Building Bazley's bound for ¹Σ⁺, ³Σ⁺ and ³Π in two electrons on charges 3/2, 3/2, 3/2 and 1/2 (line, R = 1.5 bohr)

Two electrons move in the continuum around fixed point charges: X(1), X(2), X(3) and X(4) lie on a line in that order, with spacing R, where R = 1.5. In atomic units Ĥ = h₁ + h₂ + 1/r₁₂, with h = −∇²/2 − (3/2)/r_X(1) − (3/2)/r_X(2) − (3/2)/r_X(3) − (1/2)/r_X(4). Energies omit the Coulomb energy among the centres, (3/4)/1.5 + 2·(9/4)/1.5 + (3/4)/3 + (9/4)/3 + (3/4)/4.5 ≈ 4.667. The point group is C∞v, of whose rotations about the z axis only multiples of 45° are used to sort the states. In each of the sectors ¹Σ⁺ (totally symmetric), ³Σ⁺ and ³Π (transforming like x), the levels are E₀ ≤ E₁ ≤ …, with each multiplet counted once. Which configurations carry the lower bound on E₀?

Bounds are rounded outwards (lower ones down, upper ones up). Gaps and percentages come from the printed numbers.

The states of h below −0.626 are counted by the eigenvalues above 1 of its Birman–Schwinger kernel. Expanding that in 1540 Sturmians, with a bound on the rest, shows that eigenvalue number 28 is at most 0.986, so there are only 27: 9×σ + 5×π + 3×δ + φ. Gaussian orbitals |i⟩ approximate those, and 4×σ + 3×π + δ more, marked °, allow for correlation. Bounds on their residuals prove h ≥ Σ eᵢ|i⟩⟨i| − 0.626(1 − P), where P projects on all 39. These are the main ones used below, with their radius about the centre of charge, their mean inverse distance from each kind of centre (which shows where they sit) and their e:

orbital | √⟨r²⟩ | ⟨1/r_X(1)⟩ | ⟨1/r_X(2)⟩ | ⟨1/r_X(3)⟩ | ⟨1/r_X(4)⟩ | e
1σ | 1.16 | 0.70 | 1.42 | 0.87 | 0.38 | −3.386
2σ | 1.69 | 0.93 | 0.72 | 1.10 | 0.47 | −2.759
3σ | 1.91 | 1.02 | 0.96 | 0.74 | 0.44 | −2.146
1π | 1.94 | 0.48 | 0.66 | 0.54 | 0.34 | −1.747
4σ | 2.7 | 0.39 | 0.46 | 0.55 | 0.38 | −1.392
5σ | 3.0 | 0.36 | 0.49 | 0.53 | 0.70 | −1.323
2π | 2.6 | 0.46 | 0.46 | 0.48 | 0.37 | −1.285
3π | 3.8 | 0.31 | 0.38 | 0.33 | 0.27 | −0.960
9σ | 5.4 | 0.21 | 0.27 | 0.30 | 0.33 | −0.723
6π° | 2.9 | 0.43 | 0.81 | 0.52 | 0.31 | −0.536
13σ° | 3.4 | 0.56 | 0.73 | 0.89 | 0.50 | −0.224

Without repulsion a configuration has its bare energy, the sum of its e. A state with an electron outside P is only known to lie above −3.386 − 0.626 = −4.012, a ceiling on every bound from these orbitals. Bazley's projection restores part of the repulsion: by Cauchy–Schwarz, 1/r₁₂ is at least the operator that is (Q r₁₂ Q)⁻¹ on a set Q of configurations and 0 elsewhere, so that replacement lowers every level. A bound is set either by an eigenvalue of the matrix inside Q or by something left outside. Q starts from the lowest configuration. Each later step adds the lowest one outside if that holds the bound down, and otherwise the one that gains most at that step. The first few give a certificate: with their bare energies D on a diagonal and a rounded matrix M ≥ Q r₁₂ Q, completing squares in D + M⁻¹ − x leaves as many negative ones as there are eigenvalues below x. That is done with the exact M⁻¹ and shown rounded, without terms under 0.0005, and rounding M and x can leave it a little below the table's row for the same configurations. The conclusions use each table's last row, and not these short certificates.

¹Σ⁺ has 13·14/2 (σ⊗σ) + 8·9/2 (π⊗π) + 4·5/2 (δ⊗δ) + 1·2/2 (φ⊗φ) = 138 configurations. From above, 256 correlated Gaussians give −5.9646, which leaves 0.8074 to recover from bare (1σ)².

added to Q | its bare energy | bound set by | E₀ ≥ | recovered
(1σ)² | −3.386 − 3.386 = −6.772 | 1σ 2σ | −6.145 | 77.7%
1σ 2σ | −3.386 − 2.759 = −6.145 | Q's matrix | −6.089 | 84.6%
1σ 3σ | −3.386 − 2.146 = −5.532 | Q's matrix | −6.067 | 87.3%
(2σ)² | −2.759 − 2.759 = −5.518 | Q's matrix | −6.054 | 88.9%
1σ 4σ | −3.386 − 1.392 = −4.778 | Q's matrix | −6.048 | 89.7%
(3σ)² | −2.146 − 2.146 = −4.292 | Q's matrix | −6.043 | 90.3%
(1π)² | −1.747 − 1.747 = −3.494 | Q's matrix | −6.039 | 90.8%
all 138 |  | Q's matrix | −6.003 | 95.2%

For the first three, with x = −6.068:

rows of M | rows of M⁻¹, to four decimals | diagonal of D + M⁻¹ − x
1.465  −0.018  −0.419 | 0.7289  0.0162  0.1613 | 0.0249
−0.018  1.478  −0.067 | 0.0162  0.6780  0.0275 | 0.6010
−0.419  −0.067  1.900 | 0.1613  0.0275  0.5629 | 1.0989

The quadratic form is about 1.099(v₃ + 0.147v₁ + 0.025v₂)² + 0.600(v₂ + 0.020v₁)² + 0.0010v₁². Outside Q nothing is below (2σ)² at −5.518, so E₀ ≥ −6.068, against the table's −6.067.

³Σ⁺ has 13·12/2 (σ⊗σ) + 8·7/2 (π⊗π) + 4·3/2 (δ⊗δ) = 112 configurations. From above, 256 correlated Gaussians give −5.6459, which leaves 0.4991 to recover from bare 1σ 2σ.

added to Q | its bare energy | bound set by | E₀ ≥ | recovered
1σ 2σ | −3.386 − 2.759 = −6.145 | Q's matrix | −5.702 | 88.8%
2σ 3σ | −2.759 − 2.146 = −4.905 | Q's matrix | −5.682 | 92.8%
1σ 5σ | −3.386 − 1.323 = −4.709 | Q's matrix | −5.678 | 93.6%
3σ 5σ | −2.146 − 1.323 = −3.469 | Q's matrix | −5.676 | 94.0%
1σ 13σ° | −3.386 − 0.224 = −3.610 | Q's matrix | −5.675 | 94.2%
1σ 9σ | −3.386 − 0.723 = −4.109 | Q's matrix | −5.674 | 94.4%
1π 2π | −1.747 − 1.285 = −3.032 | Q's matrix | −5.673 | 94.6%
all 112 |  | Q's matrix | −5.663 | 96.6%

For the first three, with x = −5.68:

rows of M | rows of M⁻¹, to four decimals | diagonal of D + M⁻¹ − x
2.26  −0.64  −0.29 | 0.4770  0.1047  0.0383 | 0.0120
−0.64  2.84  0.21 | 0.1047  0.3769  −0.0161 | 1.1519
−0.29  0.21  3.04 | 0.0383  −0.0161  0.3337 | 1.3047

The quadratic form is about 1.305(v₃ + 0.029v₁ − 0.012v₂)² + 1.152(v₂ + 0.091v₁)² + 0.0013v₁². Outside Q nothing is below 1σ 3σ at −5.532, so E₀ ≥ −5.68, against the table's −5.678.

³Π has 13·8 (σ⊗π) + 8·4 (π⊗δ) + 4·1 (δ⊗φ) = 140 configurations. From above, 256 correlated Gaussians give −4.6291, which leaves 0.5039 to recover from bare 1σ 1π.

added to Q | its bare energy | bound set by | E₀ ≥ | recovered
1σ 1π | −3.386 − 1.747 = −5.133 | Q's matrix | −4.681 | 89.7%
1σ 3π | −3.386 − 0.960 = −4.346 | Q's matrix | −4.674 | 91.1%
1σ 6π° | −3.386 − 0.536 = −3.922 | 1σ 2π | −4.671 | 91.7%
1σ 2π | −3.386 − 1.285 = −4.671 | Q's matrix | −4.669 | 92.1%
2σ 2π | −2.759 − 1.285 = −4.044 | Q's matrix | −4.664 | 93.1%
1π 4σ | −1.747 − 1.392 = −3.139 | Q's matrix | −4.660 | 93.9%
3σ 1π | −2.146 − 1.747 = −3.893 | Q's matrix | −4.658 | 94.3%
all 140 |  | Q's matrix | −4.643 | 97.2%

For the first three, with x = −4.671:

rows of M | rows of M⁻¹, to four decimals | diagonal of D + M⁻¹ − x
2.22  −0.49  −0.23 | 0.4757  0.0811  0.0711 | 0.0137
−0.49  3.74  −0.99 | 0.0811  0.3103  0.1221 | 0.6353
−0.23  −0.99  2.67 | 0.0711  0.1221  0.4259 | 1.1749

The quadratic form is about 1.175(v₃ + 0.060v₁ + 0.104v₂)² + 0.623(v₂ + 0.118v₁)² + 0.0007v₁². Outside Q nothing is below 1σ 2π at −4.671, so E₀ ≥ −4.671.

Taking out of the full Q every configuration with an orbital of one symmetry lowers the bounds by:

orbitals | ¹Σ⁺ | ³Σ⁺ | ³Π
σ | 0.769 (to bare (1σ)²) | 0.482 (to bare 1σ 2σ) | 0.490 (to bare 1σ 1π)
π | 0.016 | 0.003 | 0.490 (to bare 1σ 1π)
δ | 0.001 | under 0.001 | 0.004
φ | under 0.001 | unused | under 0.001

The full bounds took 36 s. In the vector that attains each (uncertified), the slack comes from the projected repulsion and from replacing h by e. Those two parts reach from the unrounded bound up to that vector's own true energy, and so need not add up to the gap to the Gaussians' upper bound. That gap is also given relative to the ionization energy (the ion's ground energy, from a separate trial function, less this level's upper bound: −3.379 + 5.964 = 2.585 for ¹Σ⁺, −3.379 + 5.645 = 2.266 for ³Σ⁺, −3.379 + 4.629 = 1.250 for ³Π).

sector | leading weights | true − projected repulsion | ⟨h₁ + h₂⟩ − bare | gap
¹Σ⁺ | (1σ)² 0.942, 1σ 3σ 0.027, (2σ)² 0.023 | 0.7206 − 0.6888 = 0.0318 | 0.0133 | 0.0384 (1.5%)
³Σ⁺ | 1σ 2σ 0.985, 2σ 3σ 0.011, 1σ 5σ 0.0015 | 0.4666 − 0.4623 = 0.0043 | 0.0130 | 0.0171 (0.75%)
³Π | 1σ 1π 0.972, 1σ 3π 0.017, 2σ 2π 0.0038 | 0.4680 − 0.4629 = 0.0051 | 0.0096 | 0.0139 (1.1%)